A ring of 21 squares around 1/6 of a flux quantum

· A B C · ·
· D E F G H
I J K ○ L ·
M N O P Q ·
R S T U · ·

A flux f = 1/6 threads the hole ○, and the lettered unit squares are field-free, with Neumann walls. Bound the lowest eigenvalue λ₁ of the continuum magnetic Laplacian.

Bounds, including those on the difference between two levels, are rounded outwards (lower ones down, upper ones up). Gaps and that difference come from the printed bounds.

For an upper bound, let ψ have constant modulus, and let its phase change only across the strips from the hole to the outside: L of length 1; CF and PU of length 2; IJK of length 3. They add like resistors, to Σ1/length = 7/3, so λ₁ ≤ (π/3)²/(21×7/3) ≤ 0.0224.

From below, split ψ into its means on the squares and a remainder, which costs at least π². That gives 1/λ₁ ≤ 1/a + 1/π², where a is the lowest level of the squares' graph Laplacian, with the phase π/3 on OP and TU. Less 0.00775, that matrix has these Gaussian pivots:

square | neighbours | diagonal | pivot
A | B D | 1.99225 | 1.992
B | A C E | 2.99225 | 2.490
C | B F | 1.99225 | 1.591
D | A E J | 2.99225 | 2.364
E | B D F K | 3.99225 | 2.826
F | C E G | 2.99225 | 1.741
G | F H L | 2.99225 | 2.418
H | G | 0.99225 | 0.579
I | J M | 1.99225 | 1.992
J | D I K N | 3.99225 | 2.895
K | E J O | 2.99225 | 1.877
L | G Q | 1.99225 | 1.246
M | I N R | 2.99225 | 2.374
N | J M O S | 3.99225 | 2.892
O | K N P T | 3.99225 | 2.841
P | O Q U | 2.99225 | 2.640
Q | L P | 1.99225 | 0.776
R | M S | 1.99225 | 1.437
S | N R T | 2.99225 | 1.474
T | O S U | 2.99225 | 1.363
U | P T | 1.99225 | 0.00018

All 21 are positive, so a > 0.00775 and λ₁ ≥ 0.00774. On Crouzeix–Raviart triangles of diameter h:

h | edges | Liu's bound | linear Ritz | gap/Ritz | time
1 | 139 | 0.0087 | 0.0118 | 26% | 10 ms
1/2 | 530 | 0.0095 | 0.0108 | 12% | 20 ms
1/4 | 2068 | 0.00985 | 0.01034 | 4.7% | 50 ms
1/8 | 8168 | 0.00999 | 0.01019 | 2.0% | 0.2 s

Given Liu's bound on a higher level, Lehmann–Goerisch with quartic elements encloses two.

f | graph bound | given | λ₁ | λ₂ | strips' bound
1/10 | 0.00282 | λ₃ ≥ 0.435 | 0.003687 to 0.003688 | 0.2766 to 0.2767 | π²/1225 ≤ 0.00806
1/6 | 0.00774 | λ₃ ≥ 0.456 | 0.01008 to 0.01009 | 0.2550 to 0.2551 | π²/441 ≤ 0.0224
1/5 | 0.0109 | λ₃ ≥ 0.467 | 0.01436 to 0.01437 | 0.2429 to 0.2430 | 4π²/1225 ≤ 0.0323
3/10 | 0.0233 | λ₃ ≥ 0.501 | 0.03055 to 0.03056 | 0.2057 to 0.2059 | 9π²/1225 ≤ 0.0726
2/5 | 0.0366 | λ₃ ≥ 0.527 | 0.04828 to 0.04830 | 0.1743 to 0.1744 | 16π²/1225 ≤ 0.129
9/20 | 0.0414 | λ₃ ≥ 0.535 | 0.05483 to 0.05484 | 0.1642 to 0.1643 | 81π²/4900 ≤ 0.164
1/2 | 0.0432 | λ₃ ≥ 0.538 | 0.05735 to 0.05736 | 0.1605 to 0.1606 | π²/49 ≤ 0.202

At f = 1/2 they avoid crossing by 0.103 to 0.104, and the lower quartic state has these probabilities, in percent and uncertified:

  · 5.9 5.0 3.9   ·   ·
  · 6.2 5.1 2.9 0.9 0.7
7.6 6.7 5.6   ○ 0.1   ·
7.7 7.0 5.5 3.2 1.0   ·
7.9 7.1 5.7 4.3   ·   ·